Raising a lower bound with T1 and T2 operators, a few at a time: one N–Cl σ bond and one N–O σ bond of the molecule CCN(O)Cl with its N–O–H11 angle at 80°

The molecule C₂H₆ClNO (SMILES CCN(O)Cl, with its heavy atoms numbered from the left), with its N–O–H11 angle set to 80°. Bond lengths in Å: N–O 1.40; N–Cl 1.79. We keep 4 electrons in 4 localized RHF/6-31G orbitals, and freeze the other 46. Filled in the mean field: 1 = σ(N–O), 2 = σ(N–Cl). Empty: 3 = σ*(N–Cl), 4 = σ*(N–O).

Let a_p and b_p remove an up and a down electron from orbital p, and E_pq = a_p†a_q + b_p†b_q. Then H = Σ h_pq E_pq + ½ Σ (pq|rs) (E_pq E_rs − δ_qr E_ps) is defined by these rounded integrals, with h_pq = h_qp and (pq|rs) = (qp|rs) = (rs|pq). Any others are set to zero. That can drop small repulsion integrals. With that and the rounding, this H is only a model of the active space. Energies are in millihartree.
h11 = −2502, h22 = −2114, h33 = −1555, h44 = −1593, h12 = −134, h13 = −24, h14 = −156, h23 = −287, h24 = −46, h34 = −36
(11|11) = 752, (11|22) = 399, (11|33) = 430, (11|44) = 700, (22|22) = 582, (22|33) = 536, (22|44) = 412, (33|33) = 546, (33|44) = 453, (44|44) = 702
(12|12) = 16, (13|13) = 19, (14|14) = 208, (23|23) = 158, (24|24) = 17, (34|34) = 25
(11|12) = 17, (11|13) = −9, (11|14) = −23, (11|23) = 131, (11|24) = 31, (11|34) = 5, (22|12) = 23, (22|13) = 24, (22|14) = 96, (22|23) = 39, (22|34) = 4, (33|12) = 18, (33|13) = 15, (33|14) = 113, (33|23) = 79, (33|34) = −7, (44|12) = 12, (44|13) = −11, (44|23) = 145, (44|24) = 23, (44|34) = −4
(12|13) = 15, (12|14) = 18, (12|23) = 15, (12|24) = 13, (12|34) = 15, (13|14) = 11, (13|23) = −2, (13|24) = 12, (13|34) = 18, (14|23) = 61, (14|24) = −8, (14|34) = −15, (23|24) = 7, (23|34) = −11, (24|34) = 18

E₀ is the lowest energy of this finite-basis H for 4 electrons with total spin 0. ⟨H⟩ is linear in the moments γ_pq = ⟨E_pq⟩ and Γ(pq|rs) = ⟨E_pq E_rs⟩ − δ_qr γ_ps, the spin-free one- and two-electron reduced density matrices (RDMs). As H is real, we can take the state to be real, with γ_pq = γ_qp and Γ(pq|rs) = Γ(rs|pq) = Γ(qp|sr). Minimizing ⟨H⟩ over all values of the moments that meet a chosen set of necessary conditions is a semidefinite program, and gives a lower bound (the variational 2-RDM method, or bootstrap).

Our operators are the excitations E_pq, the triplet excitations M_pq = √6 b_p†a_q, the singlet pairs S_pq = b_q a_p + b_p a_q, the triplet pairs T_pq = √6 a_q a_p, the hole pairs S† and T†, and c_p = √2 a_p and c†. The square roots only clear fractions. Averaging a state over all directions of its spin leaves γ and Γ unchanged, so we always do so, for trial states too. Then γ and Γ determine the averages of our operators' products, through ⟨a_p†a_q⟩ = γ_pq/2, ⟨a_p†b_r†b_s a_q⟩ = [2Γ(pq|rs) + Γ(ps|rq)]/6 and ⟨a_p†a_r†a_s a_q⟩ = [Γ(pq|rs) − Γ(ps|rq)]/6, and the same with a and b exchanged.

The N-representability conditions that we impose are:
- Sum rules, two for the number of electrons and one for the total spin: Σ γ_pp = 4, Σ_r Γ(pq|rr) = 3γ_pq and Σ_r Γ(pr|rq) = 0.
- The square O†O has ⟨O†O⟩ ≥ 0 for every real combination O of the operators in a chosen basis, so that their moment matrix ⟨A†B⟩ is positive semidefinite. It has a block for each type of operator, and the constant 1 counts as type E. Complete blocks give the P (S, T), Q (S†, T†) and G (E, M) conditions.

For a cubic operator O, the three-body terms cancel in the anticommutator {O†, O} = O†O + OO†, which we take as its square. So ⟨{O†, O}⟩ ≥ 0 is one more condition on the same moments (Erdahl). Cubic operators in the basis get blocks of their own, with entries ⟨{A†, B}⟩. The blocks Ec and Ma hold the products E_pq c_r (spin 1/2) and M_pq a_r (spin 3/2), and if complete they give the T2 condition. Sc and Ta hold S_pq c_r (spin 1/2) and T_pq a_r (spin 3/2), and give T1. Not all are independent, as S_pq c_r + S_qr c_p + S_rp c_q = 0.

This H is small enough to diagonalize, so we do that first. To make a trial state, we take the main kets of the exact lowest state, and optimize and round their amplitudes. This trial state, which we don't normalize, gives an upper bound. In its kets, pq creates the singlet pair a_p†b_q† + a_q†b_p†, and pp creates a_p†b_p†.
ψ = 1000|11 22⟩ − 128|11 33⟩ − 111|22 44⟩ − 17|14 23⟩ + 16|33 44⟩ + 12|12 34⟩ − 10|12 44⟩ + 9|11 23⟩ − 8|11 44⟩ − 8|12 33⟩ − 8|22 33⟩ − 7|11 34⟩ − 6|22 34⟩ − 5|13 22⟩ + 3|13 44⟩ + 3|24 33⟩ + 2|14 33⟩
Its energy is U ≈ −6383.521, and its correlation energy, counted from its first ket, is 50. The orbitals hold 1.97, 1.96, 0.04 and 0.03 electrons. By the gap we mean U minus the lower bound, and by a gain or loss a rise or fall of the lower bound. We also use E₀ to judge our progress and decide when to stop.

We start with every linear and quadratic operator in the basis. The bound is then −6384.648.

At each step we look for single operators or small groups that would rule out the current minimizer, and shortlist them, mainly by cheap estimates that use ψ. We try each candidate by solving again, and keep the one that raises the bound most per operator. Those that we show or work through are picked afterwards: the winner, and a sample that favours large gains and violations. Choices are made before rounding, and ties or very near ties are broken arbitrarily. Gains, losses and computed bounds follow from the rounded gaps, so a very small gain or loss shows as zero. Moments, matrix entries, weights and other diagnostics are each rounded from unrounded values, so they can disagree in the last digits, or show as zero when small. Numbers are computed in floating point unless they are called proved. Proved bounds are rounded outwards, and the windows between them come from the printed numbers, as do percentages. By the minimizer we mean the optimal moments, taken near their analytic centre if they aren't unique.

The dual solution is a certificate: it writes ⟨H⟩ as the bound plus nonnegative terms, such as weighted squares. A term's slack is its value in ψ, so the slacks add up to the gap and show where the bound, or ψ, falls short. In a tight certificate, an operator's square can therefore have a large weight only if the operator nearly annihilates ψ. A certificate's split into squares isn't unique, so squares that we quote in different places can come from different splits. If a square averages to −v at the minimizer, forcing it up to zero should raise the bound by about kv²/2, where k is its stiffness. A new operator often gains more than that, since it allows other squares too. One extra solve gives the stiffness of every square: 1/k = gᵀ(∇²Φ)⁻¹g, where g is the gradient of that average with respect to the independent moments, and Φ = −μ Σ log det is the interior-point solver's barrier, summed over the blocks and scalar inequalities, at the central path's point with μ = gap/200.

Step 1. The gap is 1.127. We try 24 candidates, and show 11.
Slack in each block or other part of the certificate, leaving out any that rounds to zero: E 0.63, M 0.34, S 0.06, S† 0.06, T 0.02, T† 0.02.
(a) The minimizer has Γ(11|33) = 0.0635 (0.0668 in ψ). For A = S34c1 and B = S14c3,
⟨{A†, A}⟩ = 4 − 2γ11 − 2γ33 − 2γ44 + Γ(11|33) + Γ(11|44) + 2Γ(33|44) + 2Γ(34|43) = 0.0054
⟨{A†, B}⟩ = −2 + γ11 + γ33 + γ44 − Γ(11|44) + Γ(13|31) − Γ(14|41) − Γ(33|44) − Γ(34|43) = −0.0080, ⟨{B†, B}⟩ = 4 − 2γ11 − 2γ33 − 2γ44 + Γ(11|33) + 2Γ(11|44) + 2Γ(14|41) + Γ(33|44) = 0.0070
So O = A + 0.9B has ⟨{O†, O}⟩ = −0.0033, against 0.00044 in ψ.
Adding S14c3 and S34c1 would give the enlarged matrix the lowest eigenvalue −0.0018, whose eigenvector's square has stiffness 120000, which suggests a gain of 0.19. They gain 0.089, though neither helps alone.
(b) The minimizer has Γ(11|33) = 0.0635 (0.0668 in ψ) and Γ(11|44) = 0.0023 (0.0033 in ψ). For A = S14c3 and B = S44c2,
⟨{A†, A}⟩ = 4 − 2γ11 − 2γ33 − 2γ44 + Γ(11|33) + 2Γ(11|44) + 2Γ(14|41) + Γ(33|44) = 0.0070
⟨{A†, B}⟩ = 2Γ(14|32) = 0.0456, ⟨{B†, B}⟩ = 8 − 4γ22 − 8γ44 + 4Γ(22|44) + 4Γ(44|44) = 0.217
So O = A − 0.2B has ⟨{O†, O}⟩ = −0.0026, against 0.00058 in ψ.
Adding S14c3 and S44c2 would give eigenvalue −0.0025 and stiffness 100000, so we expect 0.31. They gain 0.219, though neither helps alone.
Gains from other candidates: E13c2 → 0.049; E42c3 → 0.021; M21a4 → 0.009; M21a4, M22a3 and M43a4 → 0.176; M32a3 and M41a3 → 0.187; S11c4 and S13c2 → 0.191; S13c4 → 0.073; S22c3 and S24c1 → 0.175; S24c3 → 0.047.
We keep S14c3 and S44c2.

Step 2. The gap is 0.908. We try 25 candidates, and show 9.
The minimizer has Γ(13|42) = −0.0018 (−0.0003 in ψ; coefficient 24 in ⟨H⟩, counting every term with this moment) and Γ(33|33) = 0.0339 (0.0327 in ψ). For A = M12a3 and B = M33a4,
⟨{A†, A}⟩ = 3γ11 − 2Γ(11|22) − 2Γ(11|33) − Γ(12|21) − Γ(13|31) + Γ(22|33) − Γ(23|32) = 0.0005
⟨{A†, B}⟩ = Γ(12|43) + 2Γ(13|42) = −0.0057, ⟨{B†, B}⟩ = 3γ33 − 3Γ(33|33) − Γ(33|44) − 2Γ(34|43) = 0.005
So O = A + 0.7B has ⟨{O†, O}⟩ = −0.0050, against 0.0011 in ψ.
Adding M12a3 and M33a4 would give eigenvalue −0.0035 and stiffness 15000, so we expect 0.092. They gain 0.054, though neither helps alone.
Other candidates:
add | lowest eigenvector of the enlarged matrix | eigenvalue −v | eigenvector's square in ψ | k | kv²/2 | gain
M11a4, M12a3, M21a3 | 0.8 M12a3 − 0.6 M11a4 + 0.2 M21a3 | −0.0042 | 0.00083 | 33000 | 0.29 | 0.329
M31a4, M32a3, M41a3 | 0.8 M31a4 − 0.6 M32a3 + 0.2 M41a3 | −0.0044 | 0.0010 | 31000 | 0.30 | 0.341
S13c4 | 0.8 S14c3 + 0.6 S13c4 − 0.1 S44c2 | −0.0014 | 0.00061 | 63000 | 0.062 | 0.053
S23c1 | S14c3 − 0.2 S44c2 − 0.2 S23c1 | −0.00024 | 0.00044 | 100000 | 0.003 | 0.009
S24c1 | S24c1 − 0.3 S14c3 + 0.07 S44c2 | −0.00064 | 0.00038 | 17000 | 0.003 | 0.005
S33c2 | 0.9 S33c2 − 0.4 S14c3 − 0.06 S44c2 | −0.0043 | 0.0023 | 9300 | 0.086 | 0.065
S34c1 | 0.9 S34c1 − 0.4 S14c3 + 0.2 S44c2 | −0.0034 | 0.0015 | 10000 | 0.058 | 0.053
S44c1 | 0.9 S14c3 + 0.4 S44c1 − 0.2 S44c2 | −0.00058 | 0.0011 | 46000 | 0.008 | 0.020
We keep M31a4, M32a3 and M41a3.

Step 3. The gap is 0.567. We try 46 candidates.
Slack by part: E 0.34, M 0.04, S 0.02, S† 0.02, T 0.03, T† 0.03, Ma 0.04, Sc 0.05.
As a check, we then solve for each operator not yet in block Ma, with these gains: M11a2 → 0.008; M11a3 → 0.001; M11a4 → 0.032; M12a3 → 0.006; M12a4 → 0.000; M13a4 → 0.007; M21a2 → 0.009; M21a3 → 0.074; M21a4 → 0.001; M22a3 → 0.001; M22a4 → 0.015; M23a4 → 0.002; M31a2 → 0.060; M31a3 → 0.006; M32a4 → 0.001; M33a4 → 0.002; M41a2 → 0.002; M41a4 → 0.002; M42a3 → 0.001; M42a4 → 0.008; M43a4 → 0.001.
And for each not yet in block Sc: S11c2 → 0.004; S11c3 → 0.003; S11c4 → 0.000; S12c3 → 0.005; S12c4 → 0.001; S13c2 → 0.003; S13c4 → 0.008; S14c2 → 0.003; S22c1 → 0.028; S22c3 → 0.007; S22c4 → 0.025; S23c1 → 0.011; S23c4 → 0.000; S24c1 → 0.004; S24c3 → 0.006; S33c1 → 0.001; S33c2 → 0.007; S33c4 → 0.020; S34c1 → 0.008; S34c2 → 0.000; S44c1 → 0.001; S44c3 → 0.000.
The best of these is also the best of our candidates. We keep M21a3, which takes two electrons from σ(N–O) and σ*(N–Cl) and puts one into σ(N–Cl). The new certificate has M21a3 in the square of M32a3 − 0.82 M31a4 − 0.17 M41a3 − 0.04 M21a3, with weight 108, and its cross terms with M21a3 supply 27 of the coefficient 30 of Γ(12|32) in ⟨H⟩.

Step 4. The gap is 0.493. We try 47 candidates, and show 9.
Terms with most slack, taking at most one from each block: the square of E23 + 0.33 E14 − 0.32 E22 + 0.63 + … with weight 334 has 0.14; the square of S14c3 − 0.2 S44c2 with weight 56 has 0.032; the square of T14 + 0.76 T23 − 0.16 T24 − 0.14 T13 + … with weight 62 has 0.029.
(a) The minimizer has Γ(33|44) = 0.0052 (0.0037 in ψ) and Γ(13|42) = −0.0009 (−0.0003 in ψ; coefficient 24 in ⟨H⟩). For A = M31a4 and B = M11a2,
⟨{A†, A}⟩ = 3γ33 − 2Γ(11|33) + Γ(11|44) − Γ(13|31) − Γ(14|41) − 2Γ(33|44) − Γ(34|43) = 0.0008
⟨{A†, B}⟩ = −Γ(12|43) − 2Γ(13|42) = 0.0033, ⟨{B†, B}⟩ = 3γ11 − 3Γ(11|11) − Γ(11|22) − 2Γ(12|21) = 0.0032
So O = A − 0.7B has ⟨{O†, O}⟩ = −0.0023, against 0.0014 in ψ.
Adding M11a2 would give eigenvalue −0.0021 and stiffness 9600, so we expect 0.021. It gains 0.024.
(b) The minimizer has Γ(12|34) = −0.022 (−0.019 in ψ; coefficient 30 in ⟨H⟩) and Γ(33|33) = 0.0333 (0.0327 in ψ). For A = M32a3, B = M22a4, C = M21a3 and D = M41a3,
⟨{A†, A}⟩ = 3γ33 − Γ(22|33) − 2Γ(23|32) − 3Γ(33|33) = 0.00346
⟨{A†, B}⟩ = −2Γ(23|34) − Γ(24|33) = −0.00031, ⟨{B†, B}⟩ = 3γ22 − 3Γ(22|22) − Γ(22|44) − 2Γ(24|42) = 0.0126
⟨{A†, C}⟩ = −3Γ(12|32) = 0.0059, ⟨{B†, C}⟩ = Γ(12|34) − Γ(14|32) = −0.0447, ⟨{C†, C}⟩ = 3γ22 − 2Γ(11|22) + Γ(11|33) − Γ(12|21) − Γ(13|31) − 2Γ(22|33) − Γ(23|32) = 0.167
⟨{A†, D}⟩ = −2Γ(12|34) − Γ(14|32) = 0.0224, ⟨{B†, D}⟩ = 0, ⟨{C†, D}⟩ = 3γ24 − 2Γ(11|24) − Γ(12|41) − Γ(23|34) − 2Γ(24|33) = 0.002, ⟨{D†, D}⟩ = 3γ44 + Γ(11|33) − 2Γ(11|44) − Γ(13|31) − Γ(14|41) − 2Γ(33|44) − Γ(34|43) = 0.168
So O = A − 0.8B − 0.26C − 0.1D has ⟨{O†, O}⟩ = −0.0011, against 0.0016 in ψ.
Adding M22a4 would give eigenvalue −0.00072 and stiffness 8800, so we expect 0.002. It gains 0.002.
(c) The minimizer has Γ(24|42) = −0.0273 (−0.0265 in ψ; coefficient 17 in ⟨H⟩). For A = E24c1,
⟨{A†, A}⟩ = 2γ22 − Γ(11|22) + Γ(11|44) + 2Γ(24|42) = −0.00011
So O = A has ⟨{O†, O}⟩ = −0.00011, against 0.0014 in ψ.
Adding E24c1 would give eigenvalue −0.00011 and stiffness 23000, so we expect less than 0.001. It gains 0.000.
Gains from other candidates: M11a2, M21a4 and M42a4 → 0.038; M33a4 → 0.005; M42a4 → 0.024; S22c1 → 0.023; S22c4 → 0.006; S33c2 → 0.015.
We keep M11a2, which takes two electrons from σ(N–O) and σ(N–Cl) and puts one into σ(N–O).

Step 5. The gap is 0.469. We try 34 candidates, and show 10.
(a) The minimizer has Γ(12|34) = −0.022 (−0.019 in ψ; coefficient 30 in ⟨H⟩) and Γ(33|33) = 0.0332 (0.0327 in ψ). For A = M32a3, B = M11a2, C = M41a3 and D = M23a4,
⟨{A†, A}⟩ = 3γ33 − Γ(22|33) − 2Γ(23|32) − 3Γ(33|33) = 0.00340
⟨{A†, B}⟩ = Γ(11|33) + 2Γ(13|31) = −0.00263, ⟨{B†, B}⟩ = 3γ11 − 3Γ(11|11) − Γ(11|22) − 2Γ(12|21) = 0.00318
⟨{A†, C}⟩ = −2Γ(12|34) − Γ(14|32) = 0.02238, ⟨{B†, C}⟩ = −Γ(12|34) − 2Γ(14|32) = −0.0223, ⟨{C†, C}⟩ = 3γ44 + Γ(11|33) − 2Γ(11|44) − Γ(13|31) − Γ(14|41) − 2Γ(33|44) − Γ(34|43) = 0.1698
⟨{A†, D}⟩ = 3Γ(23|24) = −0.046, ⟨{B†, D}⟩ = 0, ⟨{C†, D}⟩ = 3Γ(14|24) = 0.060, ⟨{D†, D}⟩ = 3γ22 − 2Γ(22|33) − 2Γ(22|44) − Γ(23|32) − Γ(24|42) + Γ(33|44) − Γ(34|43) = 5.81
So O = A − 0.7B − 0.23C + 0.01D has ⟨{O†, O}⟩ = −0.00047, against 0.00062 in ψ.
Adding M23a4 would give eigenvalue −0.00039 and stiffness 180000, so we expect 0.014. It gains 0.021.
(b) The minimizer has Γ(12|42) = −0.0008 (−0.0001 in ψ; coefficient 26 in ⟨H⟩). For A = M11a2, B = M21a4 and C = M41a3,
⟨{A†, A}⟩ = 3γ11 − 3Γ(11|11) − Γ(11|22) − 2Γ(12|21) = 0.0032
⟨{A†, B}⟩ = −3Γ(12|42) = 0.0023, ⟨{B†, B}⟩ = 3γ22 − 2Γ(11|22) + Γ(11|44) − Γ(12|21) − Γ(14|41) − 2Γ(22|44) − Γ(24|42) = 0.0017
⟨{A†, C}⟩ = −Γ(12|34) − 2Γ(14|32) = −0.022, ⟨{B†, C}⟩ = −3Γ(24|34) = 0.003, ⟨{C†, C}⟩ = 3γ44 + Γ(11|33) − 2Γ(11|44) − Γ(13|31) − Γ(14|41) − 2Γ(33|44) − Γ(34|43) = 0.17
So O = A − 0.8B + 0.1C has ⟨{O†, O}⟩ = −0.0026, against 0.0011 in ψ.
Adding M21a4 would give eigenvalue −0.0019 and stiffness 7100, so we expect 0.013. It gains 0.014.
Gains from other candidates: E24c1 → 0.001; M21a2 → 0.006; M21a4 and M42a4 → 0.014; M22a4 and M42a3 → 0.020; M42a3 → 0.005; S12c3 → 0.003; S22c3 → 0.010; S24c3 → 0.016.
We keep M23a4, which takes two electrons from σ*(N–Cl) and σ*(N–O) and puts one into σ(N–Cl).

Step 6. The gap is 0.448. We try 27 candidates, and show 9.
(a) The minimizer has Γ(11|33) = 0.0682 (0.0668 in ψ). For A = M31a4, B = M32a3, C = M32a4 and D = M23a4,
⟨{A†, A}⟩ = 3γ33 − 2Γ(11|33) + Γ(11|44) − Γ(13|31) − Γ(14|41) − 2Γ(33|44) − Γ(34|43) = 0.00110
⟨{A†, B}⟩ = Γ(12|43) − Γ(13|42) = −0.00081, ⟨{B†, B}⟩ = 3γ33 − Γ(22|33) − 2Γ(23|32) − 3Γ(33|33) = 0.0032
⟨{A†, C}⟩ = −2Γ(12|33) + Γ(12|44) − Γ(13|32) − Γ(14|42) = −0.0002, ⟨{B†, C}⟩ = Γ(22|34) − Γ(23|42) − 3Γ(33|34) = −0.0006, ⟨{C†, C}⟩ = 3γ33 − 2Γ(22|33) + Γ(22|44) − Γ(23|32) − Γ(24|42) − 2Γ(33|44) − Γ(34|43) = 0.171
⟨{A†, D}⟩ = −3Γ(13|23) = −0.0520, ⟨{B†, D}⟩ = 3Γ(23|24) = −0.040, ⟨{C†, D}⟩ = −3Γ(23|23) = 0.761, ⟨{D†, D}⟩ = 3γ22 − 2Γ(22|33) − 2Γ(22|44) − Γ(23|32) − Γ(24|42) + Γ(33|44) − Γ(34|43) = 5.81
So O = A + 0.5B − 0.1C + 0.03D has ⟨{O†, O}⟩ = −0.00076, against 0.00033 in ψ.
Adding M32a4 would give eigenvalue −0.00084 and stiffness 140000, so we expect 0.049. It gains 0.076.
(b) The minimizer has γ33 = 0.0364 (0.0355 in ψ) and Γ(12|42) = −0.0005 (−0.0001 in ψ; coefficient 26 in ⟨H⟩). For A = S14c3, B = S22c3 and C = S44c2,
⟨{A†, A}⟩ = 4 − 2γ11 − 2γ33 − 2γ44 + Γ(11|33) + 2Γ(11|44) + 2Γ(14|41) + Γ(33|44) = 0.0089
⟨{A†, B}⟩ = 4Γ(12|42) = −0.0021, ⟨{B†, B}⟩ = 8 − 8γ22 − 4γ33 + 4Γ(22|22) + 4Γ(22|33) = 0.0020
⟨{A†, C}⟩ = 2Γ(14|32) = 0.0444, ⟨{B†, C}⟩ = −4Γ(24|34) = 0.003, ⟨{C†, C}⟩ = 8 − 4γ22 − 8γ44 + 4Γ(22|44) + 4Γ(44|44) = 0.228
So O = A + 0.7B − 0.2C has ⟨{O†, O}⟩ = −0.0025, against 0.00094 in ψ.
Adding S22c3 would give eigenvalue −0.0016 and stiffness 4200, so we expect 0.005. It gains 0.005.
Gains from other candidates: M21a4 → 0.009; M22a4 → 0.004; M31a3 → 0.054; M33a4, M42a3 and M42a4 → 0.045; M43a4 → 0.007; S22c4, S23c1 and S44c1 → 0.013; S24c3 → 0.013.
We keep M32a4, which takes two electrons from σ(N–Cl) and σ*(N–O) and puts one into σ*(N–Cl).

Step 7. The gap is 0.372. We try 28 candidates, and show 11.
Slack by part: E 0.244, M 0.035, S 0.020, S† 0.020, T 0.012, T† 0.012, Ma 0.029.
(a) The minimizer has Γ(11|24) = −0.006 (0.000 in ψ; coefficient 62 in ⟨H⟩) and γ33 = 0.0364 (0.0355 in ψ). For A = S14c3, B = S23c1 and C = S44c2,
⟨{A†, A}⟩ = 4 − 2γ11 − 2γ33 − 2γ44 + Γ(11|33) + 2Γ(11|44) + 2Γ(14|41) + Γ(33|44) = 0.00904
⟨{A†, B}⟩ = γ24 − Γ(11|24) − Γ(12|41) − Γ(23|34) − Γ(24|33) = 0.00163, ⟨{B†, B}⟩ = 4 − 2γ11 − 2γ22 − 2γ33 + Γ(11|22) + Γ(11|33) + 2Γ(22|33) + 2Γ(23|32) = 0.0095
⟨{A†, C}⟩ = 2Γ(14|32) = 0.04428, ⟨{B†, C}⟩ = −2Γ(14|34) = −0.0049, ⟨{C†, C}⟩ = 8 − 4γ22 − 8γ44 + 4Γ(22|44) + 4Γ(44|44) = 0.2280
So O = A − 0.3B − 0.2C has ⟨{O†, O}⟩ = −0.00026, against 0.00074 in ψ.
Adding S23c1 would give eigenvalue −0.00024 and stiffness 33000, so we expect 0.001. It gains 0.001.
(b) The minimizer has Γ(24|34) = −0.0006 (−0.0002 in ψ; coefficient 36 in ⟨H⟩) and γ33 = 0.0364 (0.0355 in ψ). For A = S23c1, B = S44c1 and C = S22c4,
⟨{A†, A}⟩ = 4 − 2γ11 − 2γ22 − 2γ33 + Γ(11|22) + Γ(11|33) + 2Γ(22|33) + 2Γ(23|32) = 0.0095
⟨{A†, B}⟩ = 4Γ(24|34) = −0.0024, ⟨{B†, B}⟩ = 8 − 4γ11 − 8γ44 + 4Γ(11|44) + 4Γ(44|44) = 0.0035
⟨{A†, C}⟩ = 2Γ(14|32) = 0.0443, ⟨{B†, C}⟩ = −4Γ(12|42) = 0.0010, ⟨{C†, C}⟩ = 8 − 8γ22 − 4γ44 + 4Γ(22|22) + 4Γ(22|44) = 0.227
So O = A + 0.6B − 0.2C has ⟨{O†, O}⟩ = −0.0010, against 0.0012 in ψ.
Adding S22c4, S23c1 and S44c1 would give eigenvalue −0.0023 and stiffness 8100, so we expect 0.021. They gain 0.019, and separately they gain 0.000, 0.001 and 0.000.
Gains from other candidates: M11a4 → 0.010; M13a4 → 0.017; M21a2 → 0.032; M22a4, M33a4 and M42a3 → 0.074; M33a4 → 0.020; M33a4 and M42a3 → 0.063; M42a3 → 0.027; S13c2 → 0.000; S22c3 → 0.000.
We keep M21a2, which takes two electrons from σ(N–O) and σ(N–Cl) and puts one into σ(N–Cl).

Step 8. The gap is 0.340. We try 24 candidates, and show 10.
(a) The minimizer has Γ(11|24) = −0.0015 (−0.0003 in ψ; coefficient 62 in ⟨H⟩). For A = M21a2, B = M21a4 and C = M32a4,
⟨{A†, A}⟩ = 3γ22 − Γ(11|22) − 2Γ(12|21) − 3Γ(22|22) = 0.0038
⟨{A†, B}⟩ = Γ(11|24) − Γ(12|41) − 3Γ(22|24) = −0.00078, ⟨{B†, B}⟩ = 3γ22 − 2Γ(11|22) + Γ(11|44) − Γ(12|21) − Γ(14|41) − 2Γ(22|44) − Γ(24|42) = 0.0016
⟨{A†, C}⟩ = Γ(12|34) + 2Γ(14|32) = 0.0245, ⟨{B†, C}⟩ = −3Γ(12|32) = 0.0051, ⟨{C†, C}⟩ = 3γ33 − 2Γ(22|33) + Γ(22|44) − Γ(23|32) − Γ(24|42) − 2Γ(33|44) − Γ(34|43) = 0.170
So O = A + 0.7B − 0.2C has ⟨{O†, O}⟩ = −0.00094, against 0.0011 in ψ.
Adding M21a4 would give eigenvalue −0.0012 and stiffness 8200, so we expect 0.006. It gains 0.027.
(b) The minimizer has γ33 = 0.0362 (0.0355 in ψ). For A = S23c1, B = S44c1, C = S22c4 and D = S14c3,
⟨{A†, A}⟩ = 4 − 2γ11 − 2γ22 − 2γ33 + Γ(11|22) + Γ(11|33) + 2Γ(22|33) + 2Γ(23|32) = 0.00935
⟨{A†, B}⟩ = 4Γ(24|34) = −0.00154, ⟨{B†, B}⟩ = 8 − 4γ11 − 8γ44 + 4Γ(11|44) + 4Γ(44|44) = 0.00271
⟨{A†, C}⟩ = 2Γ(14|32) = 0.04390, ⟨{B†, C}⟩ = −4Γ(12|42) = 0.00061, ⟨{C†, C}⟩ = 8 − 8γ22 − 4γ44 + 4Γ(22|22) + 4Γ(22|44) = 0.2267
⟨{A†, D}⟩ = γ24 − Γ(11|24) − Γ(12|41) − Γ(23|34) − Γ(24|33) = 0.0013, ⟨{B†, D}⟩ = 2γ34 + 2Γ(13|41) − 2Γ(34|44) = 0.0006, ⟨{C†, D}⟩ = −2Γ(12|32) = 0.0034, ⟨{D†, D}⟩ = 4 − 2γ11 − 2γ33 − 2γ44 + Γ(11|33) + 2Γ(11|44) + 2Γ(14|41) + Γ(33|44) = 0.009
So O = A + 0.6B − 0.2C − 0.1D has ⟨{O†, O}⟩ = −0.00027, against 0.0013 in ψ.
Adding S22c4, S23c1 and S44c1 would give eigenvalue −0.0015 and stiffness 12000, so we expect 0.014. They gain 0.011, and separately they gain 0.000, 0.000 and 0.000.
Gains from other candidates: M11a3 → 0.015; M31a2 → 0.014; M31a3 → 0.009; M33a4 → 0.034; M41a4 → 0.009; M42a3 → 0.027; S13c2 → 0.000; S24c1 → 0.000.
We keep M33a4, which takes two electrons from σ*(N–Cl) and σ*(N–O) and puts one into σ*(N–Cl). The new certificate has M33a4 in the square of M33a4 − 0.5 M21a2 − 0.16 M21a3 − 0.021 M41a3 + …, with weight 101, and its cross terms with M33a4 supply −13 of the coefficient −30 of Γ(14|34) in ⟨H⟩.

Step 9. The gap is 0.306. We try 23 candidates, and show 8.
Terms with most slack: the square of E14 + 0.51 E23 + 0.17 E33 − 0.26 + … with weight 319 has 0.11; the square of M14 − 0.27 M23 − 0.23 M22 − 0.23 M33 + … with weight 79 has 0.034.
add | eigenvector | −v | in ψ | k | kv²/2 | gain
M11a4 | 0.6 M11a2 − 0.6 M31a4 − 0.4 M11a4 + 0.4 M21a2 + … | −0.00030 | 0.00018 | 38000 | 0.002 | 0.004
M12a3, M22a4, M42a3 | 0.6 M42a3 + 0.4 M33a4 − 0.4 M12a3 − 0.4 M22a4 + … | −0.0018 | 0.00042 | 13000 | 0.021 | 0.078
M21a4 | 0.8 M31a4 − 0.5 M21a4 + 0.4 M11a2 − 0.2 M21a2 + … | −0.00063 | 0.00019 | 47000 | 0.009 | 0.033
M22a3 | 0.7 M21a2 + 0.6 M32a3 + 0.4 M22a3 + 0.3 M11a2 + … | −0.00045 | 0.00020 | 62000 | 0.006 | 0.019
M42a3 | 0.7 M33a4 + 0.6 M42a3 − 0.2 M31a4 − 0.2 M21a2 + … | −0.0012 | 0.00034 | 21000 | 0.015 | 0.039
S22c4, S23c1, S44c1 | 0.6 S23c1 − 0.6 S14c3 + 0.5 S44c1 + 0.1 S44c2 + … | −0.00093 | 0.00034 | 17000 | 0.007 | 0.007
S24c1 | 0.7 S24c1 − 0.7 S14c3 + 0.1 S44c2 | −0.00030 | 0.00031 | 18000 | 0.001 | 0.000
S24c1, S33c2 | 0.6 S24c1 − 0.6 S14c3 − 0.4 S33c2 + 0.2 S44c2 | −0.00062 | 0.00017 | 19000 | 0.004 | 0.003
We keep M42a3, which takes two electrons from σ(N–Cl) and σ*(N–Cl) and puts one into σ*(N–O). Since M42a3 takes an electron from the nearly empty σ*(N–Cl), and its adjoint takes an electron from the nearly empty σ*(N–O), both nearly annihilate ψ, and its square averages to only 0.0019 there. The new certificate has M42a3 in the square of M31a4 + 0.53 M11a2 − 0.31 M42a3 − 0.13 M33a4 + …, with weight 113, and its cross terms with M42a3 supply 29 of the coefficient 36 of Γ(24|34) in ⟨H⟩.

In tables, O combines the new operators, and perhaps some already in the basis, so that its square has a negative average at the minimizer.

Steps 10 to 16, showing only what we keep:
step | gap | add | O | ⟨{O†, O}⟩ | in ψ | gain
10 | 0.267 | M12a4, M21a4 | M21a2 + M21a4 − 0.2 M32a4 + 0.1 M12a4 | −0.00071 | 0.00043 | 0.049
11 | 0.218 | M22a3 | M21a2 + 0.5 M22a3 − 0.14 M32a4 | −0.00070 | 0.00059 | 0.022
12 | 0.196 | M11a3 | M22a3 + 0.6 M11a3 − 0.4 M21a4 − 0.3 M42a3 | −0.00021 | 0.00011 | 0.015
13 | 0.181 | M11a4, M41a2 | M11a2 + M11a4 − 0.4 M11a3 + 0.18 M41a3 − 0.13 M21a3 + 0.02 M41a2 | −0.00047 | 0.00022 | 0.037
14 | 0.144 | M31a3 | (no short one found with round coefficients and a sizeable violation) | – | – | 0.013
15 | 0.131 | M13a4 | (no short one found with round coefficients and a sizeable violation) | – | – | 0.008
16 | 0.123 | M31a2 | (no short one found with round coefficients and a sizeable violation) | – | – | 0.003

At step 16 we also tried adding many operators at once and pruning them, but got no better small group. With 21 operators added, the bound is −6383.641 and the gap is 0.120. We stop here, after trying one more step and undoing it, because its best candidate, M12a3, would gain only 0.001. Adding many operators at once and pruning them gives no better small group.

To judge what completing one block would gain, we can add up kv²/2 over the negative eigenvectors that it would have at the last minimizer:
block | lowest eigenvalue | Σ kv²/2 | gain
Ec | −0.0012 | 0.037 | 0.104
Ma | −0.000022 | <0.001 | 0.001
Sc | −0.000027 | <0.001 | 0.001
Ta | 0 | 0 | 0.000
Completing every cubic block would leave a gap of 0.015.

To see which of the first 15 choices still matter, we take each out of the final basis in turn:
operators | gain when added | loss if removed now
S14c3, S44c2 | 0.219 | 0.000
M31a4, M32a3, M41a3 | 0.341 | 0.020
M21a3 | 0.074 | 0.002
M11a2 | 0.024 | 0.002
M23a4 | 0.021 | 0.007
M32a4 | 0.076 | 0.001
M21a2 | 0.032 | 0.015
M33a4 | 0.034 | 0.004
M42a3 | 0.039 | 0.000
M12a4, M21a4 | 0.049 | 0.005
M22a3 | 0.022 | 0.001
M11a3 | 0.015 | 0.005
M11a4, M41a2 | 0.037 | 0.025
M31a3 | 0.013 | 0.010
M13a4 | 0.008 | 0.004

Call an orbital full if it holds over 1.5 electrons in ψ, empty if under 0.5, and otherwise half-full. This is what the bound loses when a whole class of operators is taken out of the basis, leaving aside the constant and any linear operators:
block | takes electrons from | puts them into | operators | loss
Ma | full, full | full | 2 | 0.018
Ma | empty, full | full | 6 | 0.138
Ma | empty, empty | full | 2 | 0.015
Ma | full, full | empty | 2 | 0.018
Ma | empty, full | empty | 6 | 0.142
Ma | empty, empty | empty | 1 | 0.004
Sc | empty, empty, full | – | 2 | 0.000

The sum-of-squares certificate for the conditions that we chose, rounded to rational numbers and verified in exact arithmetic, proves E₀ ≥ −6383.641. These are some of its main squares:
weight | operator | slack
213 | S44 + 0.11 S11 − 0.08 S34 + 0.05 S14 + … | 0.008
164 | E14 + 0.79 E23 + 0.15 E41 + 0.15 E32 + … | 0.069
206 | M21a2 + 0.61 M31a3 − 0.3 M31a4 − 0.22 M11a4 + … | 0.002
172 | M11a3 − 0.76 M33a4 − 0.55 M11a4 + 0.39 M22a3 + … | 0.006
119 | M32a3 − 0.47 M21a4 + 0.43 M31a3 − 0.32 M11a2 + … | 0.001
71 | M11a2 − 0.51 M31a3 + 0.41 M42a3 − 0.25 M21a4 + … | 0.002
To see why S44 and S11 go together, note that S44|22 44⟩ = S11|11 22⟩. These kets have amplitudes −111 and 1000 in ψ, so they cancel in S44 + 0.11 S11. Its square averages to 0.0011 in ψ, against 0.050 for S44 alone.
Note that E14|22 44⟩ = E41|11 22⟩. These kets have amplitudes −111 and 1000 in ψ, so they cancel in E14 + 0.11 E41. Its square averages to 0.0045 in ψ, against 0.029 for E14 alone.
Since M21a4 takes an electron from the nearly empty σ*(N–O), and its adjoint puts an electron into the nearly full σ(N–O), both nearly annihilate ψ, and its square averages to only 0.0014 there.

With the trial state, we have proved −6383.641 ≤ E₀ ≤ −6383.520, a window of 0.121, or 0.24% of ψ's correlation energy. Our earlier diagonalization gave E₀ ≈ −6383.534, so the lower bound is off by 0.107 and the upper by 0.014.